Inner projections for two charged anyons with statistics parameter 1/2 in a trap, with truncated Coulomb repulsion

Two anyons in a plane gain the phase exp(iπα), α = 1/2, on exchange, and their wavefunction vanishes at contact. They have H = ½(p₁² + p₂² + r₁² + r₂²) + V in oscillator units, with V = 1/(1 + r) at distance r. E is the second level with relative angular momentum −2 + α and an unexcited centre of mass.

Bounds are rounded outwards (lower ones down, upper ones up). Gaps come from the printed numbers.

Write the state as f(r) times the free r^(3/2) exp(−r²/4). On f, H = 7/2 + K + V, and means ⟨…⟩ have the weight r⁴ exp(−r²/2). Here Krᵏ = k rᵏ − k(k + 3) rᵏ⁻², so Kr² = −10 + 2r² and Kr³ = −18r + 3r³. Its levels are 0, 2, 4, 6, … ⟨Krᵏ⟩ = 0 and ⟨r⟩ = μ = (8/3)√(2/π) ≈ 2.127692 give ⟨r²⟩ = 5, ⟨r³⟩ = 6μ, ⟨r⁴⟩ = 35, ⟨r⁵⟩ = 48μ, ⟨r⁶⟩ = 315 and ⟨r⁷⟩ = 480μ.

Schwarz's inequality gives V ≥ |g⟩⟨g|/⟨g²/V⟩ for any g. Choosing g = (K − ε)f makes this weaker repulsion solvable: it lifts as many of K's levels above ε as the quadratic form G = ⟨fg⟩ + ⟨g²/V⟩ has negative directions. Try f = 1 − (1/5)r², with Kf = 2 − (2/5)r² and 1/V = 1 + r:
⟨f²⟩ = ⟨1 − (2/5)r² + (1/25)r⁴⟩ = 1 − 2 + 7/5 = 2/5
⟨(1 + r)f²⟩ = ⟨1 + r − (2/5)r² − (2/5)r³ + (1/25)r⁴ + (1/25)r⁵⟩ = 2/5 + (13/25)μ.
So G ≈ 1.5064(ε − 2)² − 0.40000(ε − 2), negative from 2.000 to 2.266. Hence E − 7/2 ≥ 2.265.

At ε = 2.297, one of two levels must be lifted:
f = 1 − 0.166r² − 0.0115r³
g = −0.637 + 0.207r + 0.049302r² − 0.0080845r³
⟨fg⟩ ≈ ⟨−0.637 + 0.207r + 0.155044r² − 0.035121r³ − 0.0105646r⁴ + 0.000775054r⁵ + 0.0000929718r⁶⟩ ≈ −0.13103
⟨g²/V⟩ ≈ ⟨0.405769 + 0.142051r − 0.28368r² + 0.0107489r³ + 0.0297944r⁴ − 0.00171346r⁵ − 0.000731805r⁶ + 0.0000653591r⁷⟩ ≈ 0.13087.
G ≈ −0.00016 < 0, so E − 7/2 ≥ 2.297. Bazley's projection on 2, 3, 4, 8 and 16 of K's eigenfunctions gives 2.277, 2.2932, 2.2963, 2.29815 and 2.298353.

Building f from the first n of 1, r², r³, …, with Rayleigh–Ritz in the same, encloses E − 7/2. Gaps are relative to V's shift of this level, about 0.298.
n | lower | upper | gap | time
3 | 2.2973 | 2.2985 | 0.40% | 10 ms
4 | 2.29825 | 2.29839 | 0.047% | 10 ms
6 | 2.2983713 | 2.2983753 | 0.0013% | 20 ms
8 | 2.29837501 | 2.29837520 | 6.4×10⁻⁵% | 30 ms
12 | 2.29837518878 | 2.29837518939 | 2.0×10⁻⁷% | 70 ms
So 5.79837518878 ≤ E ≤ 5.79837518939.